An interlayer exciton in a magnetic field

The carriers' planes are d = 0.5 apart, so v = 1/√(r² + 0.25). In excitonic units the relative motion in the continuum plane has H = −½∇² + V, with V = −v + 0.125r² for equal masses and zero pseudomomentum in a field B = 1. Enclose E, the lowest level with angular momentum m = 0.

Bounds are rounded outwards (lower ones down, upper ones up), and coefficients so as to lower each tangent and raise the parabola. Gaps and percentages come from the printed numbers.

Near 0, v ≈ 2 − 4r², and far out v ≈ 1/r − 0.125/r³. Since V ≥ −1/r, the Coulomb level with no nodes, n = 1/2, gives E ≥ −1²/(2·0.5²) = −2. V is convex in 1/r, so it lies above its tangent at r = 0.55, −0.496 − 0.4468/r. Hence E ≥ −0.496 − 0.4468²/(2·0.5²) ≥ −0.896. V is concave in r², so it lies below the parabola −1.252 + 0.4828r² that touches at r = 1. Its frequency is ω = √0.9656, so E ≤ −1.252 + ω ≤ −0.269.

The positive function ψ = (r + 1.3)^(2.99) exp(−2.3r) has
  Hψ/ψ = V − 2.645 + 8.027/(r + 1.3) − 2.97505/(r + 1.3)².
Interval arithmetic shows that this exceeds −0.52 everywhere, so by Barta's theorem E does too.
Some values, each from the unrounded v:
r | r·v | V | tangent | parabola | Hψ/ψ
0.03 | 0.0599 | −2.00 | −15.4 | −1.25 | −0.288
0.09 | 0.177 | −1.97 | −5.46 | −1.25 | −0.377
0.2 | 0.371 | −1.85 | −2.73 | −1.23 | −0.468
0.5 | 0.707 | −1.38 | −1.39 | −1.13 | −0.487
0.7 | 0.814 | −1.10 | −1.13 | −1.02 | −0.476
0.9 | 0.874 | −0.870 | −0.992 | −0.861 | −0.481
1 | 0.894 | −0.769 | −0.943 | −0.769 | −0.487
2 | 0.970 | 0.0149 | −0.719 | 0.679 | −0.471
5 | 0.995 | 2.93 | −0.585 | 10.8 | 1.48

Temple's E ≥ ⟨H⟩ − variance/(ρ − ⟨H⟩) needs a floor ρ under all but one level of m = 0. The tangent at r = 1.4, with n = 3/2, gives 0.658 − 1.522²/(2·1.5²) ≥ 0.143. Counting nodes in a staircase below V gives ρ = 0.85. The trial φ = (1 + 1.6r)exp(−1.6r) has Hφ = (2.56 − 2.048r)exp(−1.6r) + Vφ, so ⟨H⟩ ≈ 0.426667 − 1.062005 + 0.162760 = −0.472578, the first term being kinetic, with variance 0.0287. Subtracting 0.0287/1.32 gives E ≥ −0.495.

Lehmann's and Ritz's bounds from (1 + αr)exp(−αr), with a geometric sequence of α chosen afresh in each row. The moments (uncertified) are Ritz's, and the variance is that of the mixture with the highest Temple bound. Gaps are relative to the last ⟨v⟩.
functions | first α | ratio | ⟨r⟩ | ⟨v⟩ | variance | lower | upper | gap/⟨v⟩ | seconds, given the α
1 | 1.6 | – | 0.972 | 1.06 | 0.029 | −0.495 | −0.472 | 0.021 | 0.02
2 | 2 | 1.2 | 0.928 | 1.08 | 0.0028 | −0.4827 | −0.4808 | 0.0018 | 0.02
3 | 1.4 | 1.2 | 0.930 | 1.08 | 0.0031 | −0.48197 | −0.48137 | 5.6e-4 | 0.02
5 | 1 | 1.3 | 0.927 | 1.08 | 4.4e-4 | −0.48183 | −0.48157 | 2.4e-4 | 0.03
8 | 2 | 1.2 | 0.927 | 1.08 | 7.1e-6 | −0.4816138 | −0.4816107 | 2.9e-6 | 0.04
12 | 1 | 1.2 | 0.927 | 1.08 | 1.0e-7 | −0.481611146 | −0.481611079 | 6.2e-8 | 0.09

So −0.481611146 ≤ E ≤ −0.481611079. Half of the variance comes from r < 0.95 with one function, and from r < 5.8 with 12. Relative to ⟨v⟩, the earlier lower bounds fall short of the best upper one by 141% (Coulomb), 38% (tangent) and 3.6% (Barta).

Varying d:
d | tangent | parabola | lower | upper
0.175 | −1.522 | −0.371 | −0.9672 | −0.9670
0.35 | −1.114 | −0.32 | −0.6459 | −0.6458
0.5 | −0.896 | −0.269 | −0.4817 | −0.4816
0.7 | −0.699 | −0.201 | −0.3317 | −0.3316
1.4 | −0.3477 | −0.0172 | −0.0491 | −0.0490